Beyond T2 with three-electron density matrices: 1,2-azaborine (C₄H₆BN) with N–H2 at 1.5 Å, (6e, 6o)

The model geometry is planar Cs, with these bond lengths in Å: B–N 1.42; B–C4 1.51; C1–N 1.35; C1–C2 1.36; C2–C3 1.41; C3–C4 1.36; B–H1 1.17; N–H2 1.01; C1–H3 1.08; C2–H4 1.08; C3–H5 1.08; C4–H6 1.08. Angles: C4–B–N 115°, C1–N–B 123°, C3–C4–B 119°, H1–B–N 119°, H2–N–B 121°, H6–C4–B 123°, H3–C1–N 118°, H5–C3–C4 121°, H4–C2–C1 120°. From there N–H2 is set to 1.5 Å, the pieces moving rigidly. H is the Coulomb Hamiltonian of 6 electrons in the 6 natural orbitals of a ¹A′ CASSCF/6-31G solution, with 18 inner orbitals (16 a′, 2 a″) kept full. This finite model is defined by its integrals in double precision, and its lower bounds say nothing about the continuum.

Orbitals (Cs labels; main atomic weights):
1 (a′): σ(B–N); N 2p 43%, B 2p 25%, N 2s 22%
2 (a″): π(B–N, C1–N); N 2p 73%, B 2p 15%
3 (a′): σ(N–H2); N 2p 50%, H2 1s 41%
4 (a′): σ*(N–H2); H2 1s 57%, N 2p 33%
5 (a″): π*(B–N, C1–N); B 2p 33%, N 2p 22%, non-valence 22%
6 (a′): σ*(B–N); B 2p 36%, B 2s 23%, N 2p 20%

The determinant Φ with occupations |222000⟩ lies at −233.9492 hartree. E is H's lowest singlet eigenvalue, in millihartree (mEh) from there, and −E will be called the correlation energy. How much of the gap that the two-electron conditions leave do the four three-electron conditions close, and which of them matter?

Energy bounds are rounded outwards (lower ones down, upper ones up). The gaps and percentages that follow come from the printed numbers, except the last sentence's shares, which are rounded to add up to 100%.

⟨H⟩ is linear in the one- and two-electron density matrices (the moments), so its minimum under conditions that every state obeys is a lower bound, here certified in interval arithmetic. The minimizing moments are called the optimum. With annihilators a, occupations n = a†a and their total N, ⟨B†B⟩ ≥ 0 for any linear combination B of monomials aa (D), a†a† (Q) or a†a (G). For aaa (T1) or a†aa (T2), the three-electron terms cancel in ⟨B†B + BB†⟩ ≥ 0. The moments are spin-invariant, and obey the sum rules ⟨X(N − 6)⟩ = ⟨XS_z⟩ = 0 for X = 1 or a†a.

Full CI (95 ¹A′ functions) gives a state Ψ with the leading weights |222000⟩ 0.937, |220200⟩ 0.033, |202020⟩ 0.0082, |211110⟩ 0.0067, |112011⟩ 0.0065, |022002⟩ 0.0033. Ψ proves E ≤ −96.9447 and is numerically exact, so a lower bound's gap to that is its own slack. With two-electron moments alone:
conditions | E ≥ | gap | gap over −E | seconds
DQG | −101.62 | 4.6753 | 4.8% | 0.07
DQG+T1 | −98.481 | 1.5363 | 1.6% | 0.1
DQG+T1+T2 | −97.235 | 0.2903 | 0.30% | 0.6

T1 and T2 each ask only that a sum of two squares be positive. With three-electron moments as further unknowns, each square can be held positive alone: ⟨B†B⟩ ≥ 0 for B of type aaa (D3) and a†a†a† (Q3), which add up to T1, and a†aa (E3) and a†a†a (F3), which add up to T2. The sum rules, now also with X = a†a†aa, tie the 20 electron triples to the 15 pairs. The unknowns grow from 204 to 1,579, and the new conditions are matrices of these sizes, by spatial symmetry.
operators | a′ | a″
D3, Q3, spin 1/2 | 36 | 34
D3, Q3, spin 3/2 | 8 | 12
E3, F3, spin 1/2 | 112 | 104
E3, F3, spin 3/2 | 44 | 46

Each line below adds some of them to DQG+T1+T2. An eigenvalue is the least value of a condition's mean square over B with coefficients of norm 1, and the last column has those below −10⁻⁵ of the conditions left out, at the optimum found. That optimum is uncertified. Its three-electron moments do not enter ⟨H⟩ and need not be unique, so one violated inequality can sometimes be mended at no cost, even where the whole condition cannot.
added | E ≥ | gap over −E | share of the DQG+T1+T2 gap closed | seconds | eigenvalues
D3 and Q3 | −97.235 | 0.30% | 0% | 4.5 | E3 −0.0020, F3 −0.0022
E3 | −96.9667 | 0.023% | 92% | 4.9 | Q3 −0.00006, F3 −0.00013
F3 | −96.9675 | 0.024% | 92% | 4.8 | D3 −0.00007, E3 −0.00014
E3 and F3 | −96.9500 | 0.0055% | 98% | 6.0 | –
all four | −96.9499 | 0.0054% | 98% | 6.5 | –

With D3 and Q3, the optimum violates F3, for example on orbitals 1 [σ(B–N)], 2 [π(B–N, C1–N)], 4 [σ*(N–H2)], 5 [π*(B–N, C1–N)] and 6 [σ*(B–N)]. Take B₁ = a†₁↑a†₄↑a₅↑, B₂ = a†₂↑a†₄↑a₆↑, B₃ = a†₂↓a†₄↑a₆↓ and B₄ = a†₁↓a†₄↑a₅↓.
rounded mean of | Ψ | optimum
B₁†B₁ = (1−n₁↑)(1−n₄↑)n₅↑ = n₅↑ − n₁↑n₅↑ − n₄↑n₅↑ + n₁↑n₄↑n₅↑ | 0.00152 | 0.00141
B₂†B₂ = (1−n₂↑)(1−n₄↑)n₆↑ | 0.00150 | 0.00137
B₃†B₃ = (1−n₂↓)(1−n₄↑)n₆↓ | 0.00146 | 0.00136
B₄†B₄ = (1−n₁↓)(1−n₄↑)n₅↓ | 0.00143 | 0.00135
B₁†B₂ = −(1−n₄↑)a†₂↑a†₅↑a₆↑a₁↑ | 0.00038 | 0.00031
B₁†B₃ = −(1−n₄↑)a†₂↓a†₅↑a₆↓a₁↑ | −0.00065 | −0.00075
B₁†B₄ = −(1−n₄↑)a†₁↓a†₅↑a₅↓a₁↑ | −0.00094 | −0.00109
B₂†B₃ = −(1−n₄↑)a†₂↓a†₆↑a₆↓a₂↑ | −0.00094 | −0.00110
B₂†B₄ = −(1−n₄↑)a†₁↓a†₆↑a₅↓a₂↑ | −0.00065 | −0.00077
B₃†B₄ = −(1−n₄↑)a†₁↓a†₆↓a₅↓a₂↓ | 0.00036 | 0.00024
For B = B₁ + B₂ + B₃ + B₄, the last column gives ⟨B†B⟩ = 0.00141 + 0.00137 + 0.00136 + 0.00135 + 2×0.00031 − 2×0.00075 − 2×0.00109 − 2×0.00110 − 2×0.00077 + 2×0.00024 = −0.00083, against 0.00103 in Ψ. T2 lets this pass, because the optimum's ⟨BB†⟩ is about 0.14, which makes up for it. Imposing this 4×4 block alone gains next to nothing.

The optima can be compared with Ψ. In this selection, n with no arrow counts both spins, and S is an orbital's spin.
rounded mean of | Ψ | all four | DQG+T1+T2 | DQG
n₁ | 1.982 | 1.982 | 1.982 | 1.981
n₂ | 1.967 | 1.967 | 1.967 | 1.963
n₃ | 1.922 | 1.922 | 1.922 | 1.917
n₄ | 0.079 | 0.079 | 0.079 | 0.084
n₅ | 0.032 | 0.032 | 0.033 | 0.037
n₆ | 0.017 | 0.017 | 0.018 | 0.019
a†₄↑a†₄↓a₃↓a₃↑ | −0.181 | −0.181 | −0.181 | −0.189
a†₅↑a†₅↓a₂↓a₂↑ | −0.093 | −0.093 | −0.094 | −0.097
a†₆↑a†₆↓a₁↓a₁↑ | −0.060 | −0.060 | −0.060 | −0.065
S₂·S₅ | −0.008 | −0.008 | −0.008 | −0.009
S₁·S₆ | −0.006 | −0.006 | −0.006 | −0.006

So −96.9499 ≤ E ≤ −96.9447. The three-electron conditions divide the gap by about 0.2903/0.0052 = 56, for 11 times the run time. What is left is the sum of the certificate's squares in Ψ. In the one found, before rounding, E3 holds 50%, F3 holds 48% and the others 2%.